Handy–Bessis bounds for the potential 1/r³ − r² − 0.5r³ + r⁴ (two dimensions, ℓ = 0)

A particle in two dimensions has H = ½p² + V(r), with V = 1/r³ − r² − 0.5r³ + r⁴ and ħ = m = 1. Its angular momentum is ℓ = 0. Bound the lowest level of this sector, E₀.

Bounds, including derived ones, are rounded outwards (lower ones down, upper ones up). Widths and widening factors come from the printed numbers.

The reduced radial function u obeys −0.5u″ + Uu = Eu, with U = r⁻³ − 0.125r⁻² − r² − 0.5r³ + r⁴, and vanishes at the origin faster than any power. The lowest state has no node, so μₜ = ∫rᵗu dr are the moments of a positive measure. For a test function h, (H − E)h = R with
  R = −0.5h″ + (r⁴ − 0.5r³ − r² − 0.125r⁻² + r⁻³ − E)h.
At E = E₀, ∫Ru dr = 0. Taking h = rᵗ for any integer t gives
  μₜ₊₄ − 0.5μₜ₊₃ − μₜ₊₂ − Eμₜ − 0.125(2t − 1)²μₜ₋₂ + μₜ₋₃ = 0
With μ₀ = 1, in terms of E, μ₁, μ₋₁, μ₂, μ₋₂, μ₃ and μ₋₃,
  μ₄ = E + μ₂ + 0.125μ₋₂ + 0.5μ₃ − μ₋₃
  μ₋₄ = μ₁ + Eμ₋₁ + 0.5μ₂ − μ₃ + 1.125μ₋₃
  μ₅ = (8E + 16Eμ₁ + 2μ₋₁ + 8μ₂ − 15μ₋₂ + 20μ₃ − 8μ₋₃)/16
  μ₋₅ = (64 + 232μ₁ + 200Eμ₋₁ + 36μ₂ + 64Eμ₋₂ − 200μ₃ + 225μ₋₃)/64

Their Hankel matrix must be positive, also when weighted by r. Where that fails, some h has R > 0, which the integral above forbids at E₀. The table has the best bounds found as more moments are used, each with an exactly checked h. Diagonalization guides the search for E. The interval's width is relative to the first excitation energy in this sector, E₁ − E₀ ≈ 5.23.

moments | matrix size | E₀ | width | seconds
r⁻⁵ to r³ | 5 | ≥ −0.7 | — | 0.03
r⁻⁶ to r⁴ | 6 | ≥ 0.4 | — | 0.04
r⁻⁷ to r⁵ | 7 | ≥ 0.5 | — | 0.05
r⁻⁸ to r⁶ | 8 | ≥ 0.7 | — | 0.07
r⁻⁹ to r⁷ | 9 | [1.8, 35.5] | 6.4 | 0.1
r⁻¹¹ to r⁹ | 11 | [2.0, 2.82] | 0.16 | 0.1
r⁻¹³ to r¹¹ | 13 | [2.544, 2.80] | 0.049 | 0.2
r⁻¹⁵ to r¹³ | 15 | [2.548, 2.600] | 0.0099 | 0.3
r⁻¹⁷ to r¹⁵ | 17 | [2.5873, 2.599] | 0.0022 | 0.4
r⁻²¹ to r¹⁹ | 21 | [2.58945, 2.58996] | 9.8×10⁻⁵ | 0.8

With moments from r⁻¹³ to r¹¹: leaving out the matrix weighted by r widens the interval to [1.8, 4.9], by a factor of 12.

Let E* be the lowest level for ℓ = 1. With test functions h,
  R = −0.5h″ + (r⁴ − 0.5r³ − r² + 0.375r⁻² + r⁻³ − E)h
  μₜ₊₄ − 0.5μₜ₊₃ − μₜ₊₂ − Eμₜ − 0.125(2t + 1)(2t − 3)μₜ₋₂ + μₜ₋₃ = 0
  μ₄ = E + μ₂ − 0.375μ₋₂ + 0.5μ₃ − μ₋₃
  μ₋₄ = μ₁ + Eμ₋₁ + 0.5μ₂ − μ₃ + 0.625μ₋₃
  μ₅ = (8E + 16Eμ₁ − 6μ₋₁ + 8μ₂ − 19μ₋₂ + 20μ₃ − 8μ₋₃)/16
Moments from r⁻²¹ to r¹⁹ put E* in [3.02140, 3.02199], and E* − E₀ in [0.43144, 0.43254].